Electrons at fillings 2/9, 2/5 and 2/3 of graphene's N = 1 Landau level, above a metal gate

Spin-polarized electrons on the infinite plane are confined to graphene's N = 1 Landau level, with ν particles per flux quantum. Lengths are in magnetic lengths ℓ, and energies in e²/ℓ. A metal plane at distance 3 gives each charge an opposite image. The pair potential is v(r) = 1/r − 1/√(r² + 36), with transform v̂(k) = 2π(1 − exp(−6k))/k. The level's form factor is F = 1 − (1/4)x, with x = k². We bound ε, the least interaction energy per particle less the uniform mean field, in this projected model.

Bounds are rounded outwards: lower ones and their terms down, and upper ones (the trial states' energies) up. Gaps and percentages come from the printed numbers.

The guiding centres Rⱼ have a structure factor s = ⟨|Σⱼ exp(ik·Rⱼ)|²⟩/N ≥ 0, averaged over angles and without the mean density's peak. Write x = k² and [f] = ∫s f exp(−x/2) dx. A particle has on average aₘ = 2ν − 2(−1)ᵐ + [Lₘ] ≥ 0 partners of relative angular momentum m, with Laguerre's Lₘ(x). The statistics make aₘ = 0 for even m. Pairs of holes can't be negative in number either, so aₘ ≥ 8 − 4/ν for odd m. With U = (1 − (1/4)x)² v̂/(4π), ε = ε₀ + [U]/2, where ε₀ = −½∫U exp(−x/2) dx = −0.35157, rounded down. Since s ≥ 0, any W ≤ U has [W] ≤ [U]. A certificate is a W whose moment the constraints bound from below. Interval arithmetic proves each inequality for all x > 0.

Those are the pair constraints. For three-fermion operators O, ⟨O†O + OO†⟩ ≥ 0 gives matrix conditions on the same unknowns. T2 is for a pair with odd m and a hole with angular momentum j about it, up to some m + j. Its diagonal is aₘ/4 + [ψ] ≥ 1, where ψ = 2(i!/(i + l)!) xˡ Lᵢ⁽ˡ⁾(x)² exp(−x/2), i = min(m, j) and l = |m − j|. T1 is for three particles, up to some total angular momentum, and starts with 3a₁ + a₃ ≥ 16 − 16/(3ν).

ν = 2/9.
W = 0.2765L₀ + 0.1287L₁ + 0.0559L₂ + 0.0122L₃ = 0.4733 − 0.2771x + 0.0925x²/2 − 0.0122x³/6 ≤ U

x | 0.5 | 1 | 1.9 | 4 | 7.7 | 10 | 15
U | 0.5336 | 0.2806 | 0.1000 | 0 | 0.1542 | 0.3558 | 0.9763
W | 0.3461 | 0.2404 | 0.0998 | −0.0252 | 0.1535 | 0.2940 | −0.1395

So [W] = 0.383 − 0.9466ν + 0.1287a₁ + 0.0122a₃, and ε ≥ −0.35157 + 0.08632 = −0.26525.

ν = 2/5.
W = 0.2221L₀ + 0.0956L₁ + 0.0422L₂ + 0.0079L₃ − 0.0001L₄ = 0.3677 − 0.2033x + 0.0653x²/2 − 0.0075x³/6 − 0.0001x⁴/24 ≤ U

x | 0.5 | 1 | 2 | 2.8 | 4 | 7.2 | 10 | 15
U | 0.5336 | 0.2806 | 0.0884 | 0.0269 | 0 | 0.1193 | 0.3558 | 0.9763
W | 0.2741 | 0.1958 | 0.0816 | 0.0267 | −0.0042 | 0.1188 | 0.3080 | 0.2348

So [W] ≥ 0.04830 + 0.0719a₁ + 0.0079(3a₁ + a₃ − 8/3), and ε ≥ −0.35157 + 0.02415 = −0.32742.

ν = 2/3. Use T2 for m = 1 and j = 2, with ψ = x(2 − x)² exp(−x/2). The optimum with pair constraints alone violates it, with a₁/4 + [ψ] = 0.925.
W = 0.2301L₀ + 0.105225L₁ + 0.0369L₂ + 0.0034L₃ + 0.0177ψ = 0.375625 − 0.189225x + 0.0471x²/2 − 0.0034x³/6 + 0.0177ψ ≤ U

x | 0.5 | 1 | 2.4 | 4 | 5.9 | 12.8
U | 0.5336 | 0.2806 | 0.0516 | 0 | 0.0464 | 0.6764
W | 0.3023 | 0.2201 | 0.0513 | −0.0024 | 0.0457 | 0.6675

So [W] ≥ 0.04201 + 0.0906(a₁ − 2) + 0.0177(a₁/4 + [ψ] − 1) + 0.0034(3a₁ + a₃ − 8), and ε ≥ −0.35157 + 0.02100 = −0.33057.

Upper bounds come from Hartree–Fock states. Uniform occupation gives νε₀, and each density wave adds its direct energy less its exchange.

State | ν = 2/9 | ν = 2/5 | ν = 2/3
uniform occupation | −0.0781 | −0.1406 | −0.2343
stripes | −0.2014 (period 4.7) | −0.2564 (period 4.1) | −0.2958 (period 4.3)
triangular Wigner crystal | −0.2382 | −0.2769 | −0.3101 (of holes)
triangular crystal of 2-particle bubbles | −0.1537 | −0.2502 | −0.2876 (of holes)
triangular crystal of 3-particle bubbles | – | −0.2155 | −0.2627 (of holes)

Optimized lower bounds follow, first from the pair constraints up to a given m, and last with one group of them left out.

Constraints | ν = 2/9 | ν = 2/5 | ν = 2/3 | Time
s ≥ 0 alone | −0.3516 | −0.3516 | −0.3516 | –
m ≤ 1 | −0.3207 | −0.3471 | −0.3456 | 0.05 s
m ≤ 3 | −0.2652 | −0.3334 | −0.3318 | 0.05 s
m ≤ 5 | −0.2586 | −0.3301 | −0.3318 | 0.06 s
m ≤ 7 | −0.2582 | −0.3301 | −0.3318 | 0.07 s
m ≤ 11 | −0.2579 | −0.3289 | −0.3310 | 0.09 s
m ≤ 15 | −0.2577 | −0.3288 | −0.3307 | 0.1 s
m ≤ 19 | −0.2576 | −0.3288 | −0.3307 | 0.1 s
pairs and T1 to 15 | −0.2576 | −0.3256 | −0.3307 | 0.2 s
pairs and T2 to 4 | −0.2576 | −0.3288 | −0.3298 | 0.1 s
pairs and T2 to 10 | −0.2568 | −0.3173 | −0.3262 | 0.5 s
pairs and T1 to 15 and T2 to 16 | −0.2544 | −0.3157 | −0.3253 | 1.4 s
m ≤ 19 without the statistics' zeros | −0.2578 | −0.3331 | −0.3315 | –
m ≤ 19 without aₘ ≥ 0 | −0.3447 | −0.3463 | −0.3307 | –
m ≤ 19 without hole pairs | – | – | −0.3486 | –

With gaps relative to the best trial state's gain over uniform occupation:
At ν = 2/9, −0.2544 ≤ ε ≤ −0.2382 (10%); T1 and T2 close 16% of the gap that pairs leave.
At ν = 2/5, −0.3157 ≤ ε ≤ −0.2769 (28%); T1 and T2 close 25% of the gap that pairs leave.
At ν = 2/3, −0.3253 ≤ ε ≤ −0.3101 (20%); T1 and T2 close 26% of the gap that pairs leave.

The first amplitudes at the relaxations' optima are uncertified, and 0 means under 0.0005.

m | 1 | 3 | 5 | 7
pseudopotential Vₘ | 0.343 | 0.155 | 0.0954 | 0.0676
ν = 2/9: aₘ with pair constraints | 0 | 0 | 0 | 3.39
with T1 and T2 | 0 | 0 | 1.15 | 0.90
in the best trial state | 0.03 | 0.31 | 1.03 | 1.64
ν = 2/5: aₘ with pair constraints | 0 | 2.04 | 4.32 | 0.12
with T1 and T2 | 0.06 | 2.94 | 1.82 | 0.80
in the best trial state | 0.58 | 2.01 | 2.11 | 1.28
ν = 2/3: aₘ with pair constraints | 2.00 | 2.19 | 4.48 | 2.45
with T1 and T2 | 2.00 | 2.74 | 3.18 | 2.64
in the best trial state | 2.14 | 2.70 | 3.04 | 2.76